12 repelling beads joined by 18 springs

Classical beads a to l move in three dimensions. Each of the springs ab, aj, al, bc, bh, bl, cd, ce, ch, de, dk, ef, fg, gh, gi, hi, ij, kl has the energy r²/2, and each of the 66 pairs of beads adds 1/r, r being their distance. Springs can cross. Enclose the lowest energy E₀.

Bounds are rounded outwards (lower ones down, upper ones up), the best c down, and energies in other dimensions up. Gaps come from the printed bounds.

For any w > 0, 1/r ≥ m(w) − wr²/2 with m = (3/2)w^(1/3), and equality at w = 1/r³. Giving each pair a weight w leaves Σ m(w) plus a quadratic form in the positions, with the matrix Ω = L − L(w), where L is the springs' graph Laplacian and L(w) that of the weights. So Ω ⪰ 0 proves E₀ ≥ Σ m(w).

Equal weights. The degrees are 3, 4, 4, 3, 3, 2, 3, 4, 3, 2, 2, 3, and det(λ − L) = λ(λ − 2)³(λ − 4)²(λ³ − 11λ² + 34λ − 21)². Its lowest nonzero root, 0.8181, must cover the eigenvalue 12w of L(w), so w = 0.06817 (rounded down) and E₀ ≥ 40.44.

Paths. There are 18, 27, 15, 6 pairs at graph distances D = 1, 2, 3, 4. Try w = c/D³. By Cauchy–Schwarz a pair's r² is at most D times the sum of r² along a shortest path, so it loads each spring there by c/D², shared equally among such paths. The loads, divided by c, are
bc bh ch: 1 + 4/4 + 3/9 + (4/3)/16 = 2.4167
aj dk ef fg ij kl: 1 + 3/4 + (5/2)/9 + (5/3)/16 = 2.1319
ab bl cd ce gh hi: 1 + 3/4 + (5/2)/9 + (4/3)/16 = 2.1111
al de gi: 1 + 2/4 + 2/9 + (2/3)/16 = 1.7639
Loads up to 1 keep Ω ⪰ 0, so c ≈ 0.4138. The unrounded c gives m ≈ 1.1178, 0.5589, 0.3726, 0.2794 and E₀ ≥ 42.47. Testing Ω directly allows c = 0.5367, for 46.32.

Free weights. E is convex in the Gram matrix of the beads, so its minimum in 11 dimensions is easy to find, and its unrounded distances give the best w, here rounded down.
pairs | D | r | w | m
ab bl cd ce gh hi | 1 | 1.193 | 0.589 | 1.2574
aj dk ef fg ij kl | 1 | 1.421 | 0.348 | 1.0551
al de gi | 1 | 1.343 | 0.413 | 1.1171
bc bh ch | 1 | 1.330 | 0.425 | 1.1278
ac be bg ci dh hl | 2 | 2.521 | 0.0624 | 0.5950
ah bd bi cg cl eh | 2 | 2.137 | 0.102 | 0.7008
ai dl eg | 2 | 2.366 | 0.0755 | 0.6340
ak df ek fi gj jl | 2 | 2.691 | 0.0513 | 0.5574
bj bk cf ck fh hj | 2 | 1.977 | 0.129 | 0.7579
ad ag dg ei el il | 3 | 3.252 | 0.029 | 0.4608
ae di gl | 3 | 3.708 | 0.0196 | 0.4044
bf cj hk | 3 | 3.014 | 0.0365 | 0.4976
fj fk jk | 3 | 3.890 | 0.0169 | 0.3849
af dj ej fl gk ik | 4 | 4.055 | 0.0149 | 0.3691
Ω has the diagonal 1.266, 1.349, 1.349, 1.266, 1.266, 0.843, 1.266, 1.349, 1.266, 0.843, 0.843, 1.266, and exact elimination finds only the positive pivots 1.27, 1.22, 1.09, 1.14, 0.673, 0.377, 0.400, 0.301, 0.08, 0.009, 0.01. So E₀ ≥ 47.018. Weights of 14 digits (0.01 s) give 47.045988, and with the best of 150 descents in 3D,
47.045988 ≤ E₀ ≤ 47.045989.

Relative to the upper bound, the gap is 14% with equal weights, 9.7% with paths, 1.5% with the best c and under 0.0001% with free weights. The relaxed optimum spans 2 dimensions (numerically), with Σx² = 19.0, 19.0 along its principal axes. In a ground state the form ½ Σ Ω_ij x_i·x_j of the 14-digit weights can't exceed their gap, 1×10⁻⁶. Past its lowest 3, the eigenvalues of that Ω exceed 0.093, so the squared distances from a plane sum to at most 3×10⁻⁵. In 1D the best found is 67.042.